Coupled CH₃ and CD₃ tops in N-bromodimethylamine

In N-bromodimethylamine (SMILES CN(C)Br), top 1 is a CH₃ on N and top 2 a CD₃ on N. Let φᵢ be top i's angle from the potential's minimum, right-handed about the bond that points out to it. With pᵢ = −i∂/∂φᵢ, yᵢ = 1 − cos 3φᵢ and sᵢ = sin 3φᵢ, the model on the torus is, in cm⁻¹,

H = 5.34p₁² + 2.75p₂² − 0.03p₁p₂ + 874y₁ + 874y₂ + 11y₁y₂ − 53s₁s₂.

The potential was fitted to MP2/def2-TZVP energies of relaxed structures (rms error 20 cm⁻¹), and the kinetic terms come from the moments of inertia; the rounded numbers define H. Each pᵢ is conserved modulo 3. Let E(σ₁,σ₂) be the lowest level with pᵢ ≡ σᵢ, and bound E(0,0), E(1,0), E(0,1), E(1,1) and E(1,−1) well enough to order them. All claims are about this model, not about experiment.

Bounds, including derived ones and the separated tops' levels, are rounded outwards (lower ones down, upper ones up), unless marked ≈. The percentage comes from the printed numbers.

First separate the tops, using −0.03p₁p₂ ≥ −0.015(p₁² + p₂²), 11y₁y₂ ≥ 0 and −53s₁s₂ ≥ −26.5(s₁² + s₂²). Then H ≥ h₁ + h₂, with h₁ = 5.325p₁² + 874y₁ − 26.5s₁² and h₂ = 2.735p₂² + 874y₂ − 26.5s₂². Plane waves with a bounded tail give their two lowest levels from below: h₁ has 137.748 and 407.903 for σ = 0, and 137.748 and 407.903 for σ = ±1; h₂ has 99.244 and 295.071 for σ = 0, and 99.244 and 295.071 for σ = ±1. The sum of the two tops' lowest levels bounds a sector's lowest level. The smaller sum with one top excited, β, bounds its next level.

In every sector the separable bound is 236.992, and β = 432.819.

Against the upper bound E(0,0) ≤ 244.253036 found below, this is 7.26 too low (3.0% of E(0,0), in 400 ms), whereas the product state closest to the last Ritz vector below gives E(0,0) ≤ 244.334, 0.081 higher. Switching on one coupling at a time (uncertified), −0.03p₁p₂ moves the level by −0.00045 and leaves a slack of 0.47; 11y₁y₂ moves the level by 0.054 and leaves a slack of 0.055; −53s₁s₂ moves the level by −0.093 and leaves a slack of 6.7.

In waves with pᵢ = σᵢ + 3kᵢ, the diagonal is the kinetic energy plus 1759, and the elements for a step in (p₁, p₂) are −442.5 for ±(3, 0), −442.5 for ±(0, 3), 16 for ±(3, 3) and −10.5 for ±(3, −3). Keep |kᵢ| ≤ M. The Ritz vector's mean and variance, evaluated exactly, go into Temple's inequality with β. In the table it first beats the separable bound at M = 5, where it is 244.412 − 234.89/(432.819 − 244.412) ≈ 243.17 for E(0,0). Differences between sectors are taken before the levels' bounds are rounded.

M | E(0,0) | E(1,0) − E(0,0) | E(0,1) − E(0,0) | E(1,1) − E(1,−1) | time
1 | no bound | no bound | no bound | no bound | 8 ms
2 | [−100, 313] | [−426, 415] | [−420, 414] | [−439, 439] | 20 ms
3 | [190, 258] | [−70, 68] | [−69, 68] | [−74, 74] | 30 ms
4 | [235, 246] | [−12, 11] | [−12, 12] | [−13, 13] | 50 ms
5 | [243.1, 244.5] | [−1.4, 1.3] | [−1.5, 1.3] | [−1.7, 1.7] | 70 ms
6 | [244.165, 244.264] | [−0.11, 0.10] | [−0.13, 0.11] | [−0.14, 0.14] | 100 ms
7 | [244.2482, 244.2535] | [−0.006, 0.006] | [−0.008, 0.006] | [−0.009, 0.009] | 100 ms
8 | [244.25285, 244.25305] | [−0.00020, 0.00020] | [−0.00033, 0.00021] | [−0.00034, 0.00034] | 200 ms
9 | [244.253031, 244.253037] | [−6×10⁻⁶, 6×10⁻⁶] | [−10×10⁻⁶, 6×10⁻⁶] | [−10×10⁻⁶, 10×10⁻⁶] | 300 ms
10 | [244.253035, 244.253036] | [0.1×10⁻⁷, 2.1×10⁻⁷] | [−2.0×10⁻⁷, 1.1×10⁻⁷] | [−2.0×10⁻⁷, 2.0×10⁻⁷] | 300 ms
11 | [244.253035, 244.253036] | [1.077×10⁻⁷, 1.105×10⁻⁷] | [−3.0×10⁻⁹, 1.5×10⁻⁹] | [−3.1×10⁻⁹, 3.1×10⁻⁹] | 500 ms
12 | [244.253035, 244.253036] | [1.0905×10⁻⁷, 1.0909×10⁻⁷] | [−2.7×10⁻¹¹, 2.2×10⁻¹¹] | [−3.5×10⁻¹¹, 3.5×10⁻¹¹] | 700 ms
13 | [244.253035, 244.253036] | [1.0906×10⁻⁷, 1.0907×10⁻⁷] | [6.74×10⁻¹², 7.15×10⁻¹²] | [−3.0×10⁻¹³, 3.0×10⁻¹³] | 800 ms

The sign of E(1,0) − E(0,0) is fixed at M = 10, the sign of E(0,1) − E(0,0) is fixed at M = 13 and the sign of E(1,1) − E(1,−1) stays open. The splitting E(1,0) − E(0,0) is 3.2695 to 3.2699 kHz. For independent tops the splittings would add; here the mean of E(1,±1) departs from that by an amount in [−4.1×10⁻¹³, 4.1×10⁻¹³].

Gaps and ratios use the printed bounds unless stated. Intermediate decimals and uncertified values are each rounded from full precision. The conclusions use the row M = 13.